A Landau-level droplet of 20 bosons at L = 34 with V₀ and V₂ repulsion: bounds from smaller clusters

20 bosons in the plane are restricted to one Landau level, with orbitals of angular momentum 0, 1, 2, … and total angular momentum L = 34, which leaves 11,937 states. A pair of relative angular momentum m (even) has the energy V_m = 1 at m = 0, 0.25 at m = 2 and 0 beyond. Bound the least interaction energy E.

After allowing for any numerical error, bounds are rounded outwards (lower ones down, upper ones up), the certificate's constant down, and the first term of each S(x) up. Gaps come from the printed numbers.

The energy is Σ V_m n_m, where n_m ≥ 0 is the mean number of pairs with that m, so conditions on the n_m bound it from below. The m of the 190 pairs sum to 20/2 times the part of L that isn't in the centre of mass, so Σ m n_m ≤ 20·34/2 = 340, a mean m ≤ 34/19. The optimum, on the convex hull of V_m, is n₀ = 20 and n₂ = 170, with V₀ = 1 and V₂ = 0.25, so E ≥ 20·1 + 170·0.25 → 62.50.

The guiding-centre structure factor at wave number √x is a mean square. Averaged over directions, that says S(x) = 10 exp(x/2) + Σ n_m L_m(x) ≥ 0, with Laguerre's L_m. With the first term rounded up, that optimum has S(1.5) ≈ 21.18 + 20·1.000 + 170·(−0.875) ≈ −107.6. Imposing it at 19 points up to x = 5 gives 84.35, at n₀ ≈ 63.71, n₂ ≈ 82.58 and n₄ ≈ 43.71 (rounded afterwards). The rounded certificate is V_m ≥ 0.797 − 0.185 m + 0.203 L_m(1.5) for m = 0, 2, …, 34, so E ≥ 190·0.797 − 0.185·340 − 0.203·21.18 ≥ 84.23. The unrounded certificate, which isn't printed, proves the stronger 84.35.

Clusters give another bound. Let e_k(M) be the least energy of k particles with angular momentum M. Any k of the 20 have the same energy per pair as the whole, and a mean internal M ≤ 34(k − 1)/19, so the lower convex hull of e_k over all M ≤ 34 bounds that energy. Only M near the mean are listed, but the hull also takes in the others, bounded by diagonalization or by the hull for k − 1.
k = 3, mean M ≤ 68/19: for M = 0 to 8, e₃ ≥ 3, 3, 1.875, 1.3125, 1.3125, 1.0312, 0.4367, 0.4367, 0.4367. The one internal state at M = 3 has (3 V₀ + 9 V₂)/4. The hull rests on M = 3 and 6, so E ≥ (190/3)·[(46/57)·1.3125 + (11/57)·0.4367] ≥ 72.42.
k = 4, mean M ≤ 102/19: for M = 1 to 10, e₄ ≥ 5.9999, 4.5, 3.75, 3, 2.9999, 2.2544, 1.9634, 1.4992, 1.4992, 1.3374. The hull rests on M = 4 and 8, so E ≥ (190/6)·[(25/38)·3 + (13/38)·1.4992] ≥ 78.74.
k = 5, mean M ≤ 136/19: for M = 3 to 12, e₅ ≥ 7.1875, 6.25, 5.3125, 5.0993, 4.6021, 3.8072, 3.5445, 2.9793, 2.9793, 2.5321. The hull rests on M = 5 and 8, so E ≥ (190/10)·[(16/57)·5.3125 + (41/57)·3.8072] ≥ 80.36.
k = 6, mean M ≤ 170/19: for M = 4 to 13, e₆ ≥ 10.5, 9.375, 8.25, 8.2499, 7.2158, 6.527, 5.9155, 5.625, 4.869, 4.869. The hull rests on M = 6 and 10, so E ≥ (190/15)·[(5/19)·8.25 + (14/19)·5.9155] ≥ 82.71.
k = 7, mean M ≤ 204/19: for M = 6 to 15, e₇ ≥ 13.125, 11.8125, 11.6642, 10.7319, 9.7579, 9.2081, 8.4173, 8.059, 7.2213, 7.097. The hull rests on M = 10 and 12, so E ≥ (190/21)·[(12/19)·9.7579 + (7/19)·8.4173] ≥ 83.81.
k = 8, mean M ≤ 238/19: for M = 8 to 17, e₈ ≥ 16, 15.9999, 14.7478, 13.6874, 12.9377, 12.3122, 11.3436, 10.9723, 10.0051, 10.0051. The hull rests on M = 8 and 14, so E ≥ (190/28)·[(14/57)·16 + (43/57)·11.3436] ≥ 84.73.

From above, the best single configuration, in the orbitals 0³ 2¹⁷ (exponents are occupations), has n₀, n₂, …, n₁₄ ≈ 79.50, 59.50, 51.00, 0, 0, 0, 0, 0 and, from all its unrounded n_m, E ≤ 94.38. Diagonalization gives 69.15, 75.65, 41.40, 3.68, 0.13, 0.002, 2×10⁻⁵, 1×10⁻⁷ and E ≤ 88.06.
bound | largest matrix | E ≥ | gap/88.06 | time
pairs | 1 | 62.50 | 29% | –
pairs and S(x) | 1 | 84.35 | 4.2% | 40 ms
k = 3 | 10 | 72.42 | 18% | 9 ms
k = 4 | 23 | 78.74 | 11% | 10 ms
k = 5 | 47 | 80.36 | 8.7% | 10 ms
k = 6 | 136 | 82.71 | 6.1% | 30 ms
k = 7 | 436 | 83.81 | 4.8% | 0.1 s
k = 8 | 434 | 84.73 | 3.8% | 0.1 s

For L = 31 to 36, the best of these methods, rerun at each L, put E in [90.55, 94.21], [88.61, 92.06], [86.67, 90.34], [84.73, 88.06], [82.79, 86.66], [80.95, 84.29].